Enclosing the natural occupation numbers of triplet TiH₂

TiH₂ lies in the yz plane, with z pointing from Ti along the bisector of its two equal bonds. It has Ti–H = 1.76 Å and ∠HTiH = 126°. Ĥ is the Coulomb Hamiltonian of 6 electrons (18 more are frozen) in 8 orbitals: 6a₁² 3b₂² 7a₁¹ 8a₁¹ of Hartree–Fock (ROHF) in def2-TZVP, and the 4 virtual combinations closest to the MINAO space. Its rounded integrals define a finite-basis problem, not the continuum one. Energies are in mEh, with totals counted from E(ROHF) = −849.517 Eh. The spin-averaged Fock levels are 6a₁ −403 (63% on H), 3b₂ −357 (89% on H), 7a₁ −87 (100% on Ti), 8a₁ −79 (100% on Ti), 3b₁ 194 (100% on Ti), 1a₂ 197 (100% on Ti), 9a₁ 225 (65% on Ti) and 4b₂ 233 (90% on Ti). Percentages are uncertified weights of orbitals on sets of like atoms and, below, of vectors in excitations i → a of the ROHF determinant (only the largest are listed).

ψ is the lowest of 366 ³A₁ states (in C₂v), and n₁ ≥ … ≥ n₈ are the eigenvalues of its spin-summed one-electron density matrix. Given sharp floors L under its energy and β under the next level, bound them from the energies E and occupations of trial states φ: Ritz vectors in the Hartree–Fock determinant's Krylov spaces. Bounds are rounded outwards. Widths are taken from the printed bounds; other table entries, intermediate steps and diagnostics use unrounded values.

As an exception, sums of occupations come from their rounded bounds. The margin (±) from Weyl's inequality is rounded up.

The second ³A₁ level (70% 3b₂ 7a₁ → 3b₁ 1a₂), rounded down, is β = 156. A verified Cholesky factorization of Ĥ − β plus a rank-one term proves that only ψ lies below it (this step needs the whole matrix, and is not timed below). A converged Temple bound gives L ≈ −15.1403. By Eckart, the angle between φ and ψ has sin²θ ≤ (E − L)/(β − L). Half of any orbital's occupation is a probability, sin²α, and no measurement separates two states by more than their angle, so α moves by at most θ. By min–max this holds for each n_k.

Krylov 4 lies 0.49472 above L, so θ ≤ arcsin √(0.49472/171.140) ≈ 0.05380. Its n₅ = 0.0287 has α = 0.1202, so ψ's lies between 2 sin²(0.1202 − θ) and 2 sin²(0.1202 + θ), in [0.008, 0.060]. Its n₂ = 1.9778 has α = 1.4651, so ψ's lies between 2 sin²(1.4651 − θ) and 2 sin²(1.4651 + θ), in [1.949, 1.995]. Weyl's inequality with the trace distance gives only n₅ = 0.0287 ± 0.108, which does not even prove it positive. The last column divides by the uncertified true n₅ = 0.0286.
φ | dimension | ms to find φ | E − L | θ ≤ | true θ (uncertified) | n₂ of φ | of ψ | n₅ of φ | of ψ | width/n₅
ROHF | 1 | <0.1 | 15.1 | 0.303 | 0.18 | 2 | [1.823, 2] | 0 | [0, 0.177] | 6.2
Krylov 2 | 2 | 0.4 | 3.22 | 0.138 | 0.11 | 1.9862 | [1.904, 2] | 0.0187 | [0, 0.108] | 3.8
Krylov 4 | 4 | 0.6 | 0.495 | 0.0538 | 0.042 | 1.9778 | [1.949, 1.995] | 0.0287 | [0.008, 0.060] | 1.8
Krylov 6 | 6 | 1 | 0.0800 | 0.0217 | 0.015 | 1.9770 | [1.966, 1.986] | 0.0288 | [0.019, 0.041] | 0.77
Krylov 8 | 8 | 1 | 0.00633 | 0.00609 | 0.0042 | 1.9766 | [1.9739, 1.9792] | 0.0287 | [0.0258, 0.0317] | 0.21
Krylov 12 | 12 | 2 | 0.000152 | 0.000942 | 0.00078 | 1.9764 | [1.97596, 1.97679] | 0.0286 | [0.02816, 0.02906] | 0.031

With Krylov 12's θ ≤ 0.000942:
occupation | φ's natural orbital | in φ | α | in ψ
n₁ | 100% 6a₁ | 1.98437 | 1.48227 | [1.98403, 1.98470]
n₂ | 100% 3b₂ | 1.97638 | 1.46190 | [1.97596, 1.97679]
n₃ | 85% 7a₁ | 0.99905 | 0.78492 | [0.9971, 1.0010]
n₄ | 85% 8a₁ | 0.99368 | 0.78224 | [0.9917, 0.9956]
n₅ | 100% 9a₁ | 0.02861 | 0.11988 | [0.02816, 0.02906]
n₆ | 100% 4b₂ | 0.01460 | 0.08554 | [0.01427, 0.01493]
n₇ | 100% 1a₂ | 0.00186 | 0.03053 | [0.00175, 0.00199]
n₈ | 100% 3b₁ | 0.00146 | 0.02705 | [0.00136, 0.00157]

The weak occupations, from n₅ on, add up to [0.0455, 0.0476], while 6 less the others gives [0.0419, 0.0513]. Between 0.02 and 1.98, a common rule for choosing active orbitals, lie n₂ to n₅, and provably no others. Lowering L by 0.1 would widen n₅ to [0.018, 0.042], by 1 to [0.003, 0.076] and by 10 to [0, 0.245].

Varying ∠HTiH, with new orbitals, Krylov 12 gives:
∠HTiH | E − L | β − L | θ ≤ | n₂ of φ | of ψ | n₅ of φ | of ψ
90° | 0.000238 | 153 | 0.00125 | 1.9675 (3b₂) | [1.9668, 1.9682] | 0.0302 (9a₁) | [0.0295, 0.0308]
120° | 0.000154 | 172 | 0.000947 | 1.9749 (3b₂) | [1.97445, 1.97530] | 0.0291 (9a₁) | [0.02863, 0.02954]
126° | 0.000152 | 171 | 0.000942 | 1.9764 (3b₂) | [1.97596, 1.97679] | 0.0286 (9a₁) | [0.02816, 0.02906]
140° | 0.000147 | 165 | 0.000945 | 1.9807 (3b₂) | [1.98028, 1.98103] | 0.0267 (9a₁) | [0.02623, 0.02711]
160° | 0.000134 | 157 | 0.000925 | 1.9869 (6a₁) | [1.98662, 1.98723] | 0.0226 (9a₁) | [0.02216, 0.02295]